Weighted clusters for the spin-1/2 XXZ model on the three-dimensional Lieb lattice, Δ = 1.5

Spins 1/2 sit on the infinite three-dimensional Lieb lattice (a simple cubic lattice with an extra site on every bond). Its 3D cell has four sites (A, B1 to B3), and B1(0,1,0) is B1 shifted by (0,1,0) cells. Each cell's six bonds are equivalent, with J = 1: A–B1, A–B1(0,1,0), A–B2, A–B2(0,0,1), A–B3, A–B3(−1,0,0).
H = Σ J (SˣᵢSˣⱼ + SʸᵢSʸⱼ + Δ SᶻᵢSᶻⱼ) counts each bond once, with Δ = 1.5 and ħ = 1. Bound the ground-state energy per site, e.

Bounds are rounded outwards (lower ones down, upper ones up), and a tiny safety margin can shift even round values. Unless stated otherwise, gaps and percentages come from the printed numbers.

Let t be the mean of ⟨SˣSˣ + SʸSʸ⟩ over the bonds and z that of ⟨SᶻSᶻ⟩ over the bonds. Then e = 1.5 t + 2.25 z. One bond splits by its total Sᶻ, with levels −0.875, 0.125, 0.375. Term by term, e ≥ −(3/2) × 0.875 = −1.3125.

Any state bounds e from above. These repeat a unit along the given cell vectors, perhaps with commuting or disjoint gates on top, so that interval arithmetic can evaluate them on the infinite lattice.
optimized unit | repeated by | e ≤
four unentangled spins | (1,0,0) (0,1,0) (0,0,1) | −0.5625 + 10⁻⁶
four spins with 6 commuting gates exp(−iθSᶻSᶻ), one a bond, in local axes | (1,0,0) (0,1,0) (0,0,1) | −0.6388
one 16-site cluster | (1,0,0) (0,2,0) (0,1,−2) | −0.6159
one 16-site cluster joined by four 4-site gates | (1,1,0) (1,0,−2) (1,−1,0) | −0.6409

For Anderson's cluster bound, spread one cell's total couplings, 6 for t and 9 for z, over the matching terms in a cluster, to make an operator W. Averaged over its symmetry copies, ⟨W⟩ = 4e in the ground state, so e ≥ λ/4 for its lowest eigenvalue λ. The weights can be tuned, and other terms added with weights that cancel over equivalent places, since neither changes that average. These are six of 35 clusters tried with tuned weights, each the best trade-off of bound and simplicity in its size range, except V, picked as a weaker contrast:
I, A with four of its six neighbours: A, B2, B3, B2(0,0,1), B3(−1,0,0)
II, A with its six neighbours: A, B1, B2, B3, B1(0,1,0), B2(0,0,1), B3(−1,0,0)
III, A with its six neighbours and two further sites: A, B1, B1(0,1,0), A(0,−1,0), A(0,1,0), B2, B3, B2(0,0,1), B3(−1,0,0)
IV, A with its six neighbours and four further sites: A, B1, B1(0,1,0), B2, B3, B2(0,0,1), B3(−1,0,0), A(1,0,0), A(−1,0,0), A(0,0,1), A(0,0,−1)
V, a bond with its six neighbours and three further sites: A, B1, A(0,−1,0), B1(0,1,0), A(0,1,0), B1(0,−1,0), B1(0,2,0), B2, B3, B2(0,0,1), B3(−1,0,0)
VI, A with its six neighbours and six further sites: A, B1, B2, B3, B1(0,1,0), B2(0,0,1), B3(−1,0,0), A(1,0,0), A(−1,0,0), A(0,1,0), A(0,−1,0), A(0,0,1), A(0,0,−1)

The table has certified lower bounds on e, with the number of free weights in brackets. The gap is from a row's best bound to the best trial state's energy, relative to that energy's magnitude, 0.6409.
cluster | sites | bonds | equal weights | tuned weights | added pair terms | added four-site terms | gap | seconds
I | 5 | 4 | −0.7051 | none free | none free | none free | 10% | <0.1
II | 7 | 6 | −0.6537 | none free | none free | none free | 2.0% | 0.2
III | 9 | 8 | −0.7304 | −0.6469 (4) | −0.6451 (8) | −0.6450 (38) | 0.64% | 1
IV | 11 | 10 | −0.7797 | −0.6443 (4) | −0.6428 (10) | −0.6427 (131) | 0.28% | 6
V | 11 | 10 | −0.7249 | −0.6469 (6) | −0.6442 (14) | −0.6440 (66) | 0.48% | 6
VI | 13 | 12 | −0.8025 | −0.6427 (2) | none free | not run | 0.28% | 2
On IV, tuned weights close 98% of the gap from −0.7797, added pair terms 1.1% and added four-site terms 0.072%.

Number the sites of IV from 1 to 11. Each row's terms share its weight evenly.
for | terms | equal weight | mean in a ground state of that W | tuned weight
t | 1–2, 1–3 | 1.2 | −0.210 | 2
t | 1–4, 1–5, 1–6, 1–7 | 2.4 | −0.101 | 3.3
t | 4–11, 5–8, 6–10, 7–9 | 2.4 | −0.434 | 0.7
z | 1–2, 1–3 | 1.8 | −0.186 | 0.9
z | 1–4, 1–5, 1–6, 1–7 | 3.6 | −0.106 | 8.1
z | 4–11, 5–8, 6–10, 7–9 | 3.6 | −0.241 | 0
Equal weights let t be −0.434 on 4–11 but −0.101 on the equivalent 1–4. Tuning gives these two terms the weights 0.18 and 0.83, and both means become −0.108 in a mixture of the tuned W's lowest states. For total Sᶻ = 1/2, 3/2, 5/2, 7/2, 9/2, W's lowest levels are −2.5781, −2.5736, −2.5653, −2.5539, −2.5398, and no other sector goes below the least of them. With these rounded weights, interval Cholesky factorization proves W ≥ −2.5782, so e ≥ −0.6446. The table's −0.6443 comes from a separate certificate, with the weights tuned to seven decimals.

That optimum still tells apart operators that the lattice makes equivalent. Added terms equalize the sets (a), (b) and (c) in turn, each the best of up to four tried, using three of the six further free weights.
set | added terms | mean just before its turn | weight
(a) | Sᶻ₂Sᶻ₈, Sᶻ₃Sᶻ₈, Sᶻ₂Sᶻ₉, Sᶻ₃Sᶻ₉, Sᶻ₂Sᶻ₁₀, Sᶻ₃Sᶻ₁₀, Sᶻ₂Sᶻ₁₁, Sᶻ₃Sᶻ₁₁ | −0.207 | −1.49
(a) | Sᶻ₄Sᶻ₈, Sᶻ₆Sᶻ₈, Sᶻ₄Sᶻ₉, Sᶻ₆Sᶻ₉, Sᶻ₅Sᶻ₁₀, Sᶻ₇Sᶻ₁₀, Sᶻ₅Sᶻ₁₁, Sᶻ₇Sᶻ₁₁ | −0.204 | 1.49
(b) | SˣSˣ + SʸSʸ on 2–3 | 0.023 | 0.15
(b) | SˣSˣ + SʸSʸ on 4–6, 5–7 | 0.017 | −0.15
(c) | Sᶻ₂Sᶻ₃ | 0.232 | 0.52
(c) | Sᶻ₄Sᶻ₆, Sᶻ₅Sᶻ₇ | 0.225 | −0.52
The six earlier weights are now 1.53, 3.69, 0.78, 2.87, 6.13, 0. With this rounding, W ≥ −2.5728, so e ≥ −0.6432, a gain of 0.0014. With unrounded weights, the three steps bring 68.9%, 11.5% and 19.6% of the gain. The table's −0.6428 comes from a separate certificate, with all ten free weights tuned to seven decimals.

The best lower bound is the table's entry for IV with added four-site terms, whose certificate isn't printed. So −0.6427 ≤ e ≤ −0.6409. Quantum Monte Carlo on 864 sites at temperature 1/40 gives an uncertified −0.6412 ± 0.0001.

Retuning cluster IV, without added terms, at other values of Δ gives these bounds, beside its uncertified means:
Δ | e ≥ | t | z
0 | −0.4259 | −0.28 | −0.04
0.5 | −0.4600 | −0.28 | −0.05
1 | −0.5001 | −0.22 | −0.11
2 | −0.8118 | −0.08 | −0.23
2.5 | −0.9872 | −0.07 | −0.24
3.5 | −1.3481 | −0.05 | −0.24
Used as a trial state at another Δ, the original ground state has energy e + (1.5 z)(Δ − 1.5), which can't be below that row's bound. Since e ≤ −0.6409, Δ = 2 gives z ≥ (−0.8118 + 0.6409)/0.75 ≥ −0.228 and Δ = 1 gives z ≤ (−0.5001 + 0.6409)/(−0.75) ≤ −0.187.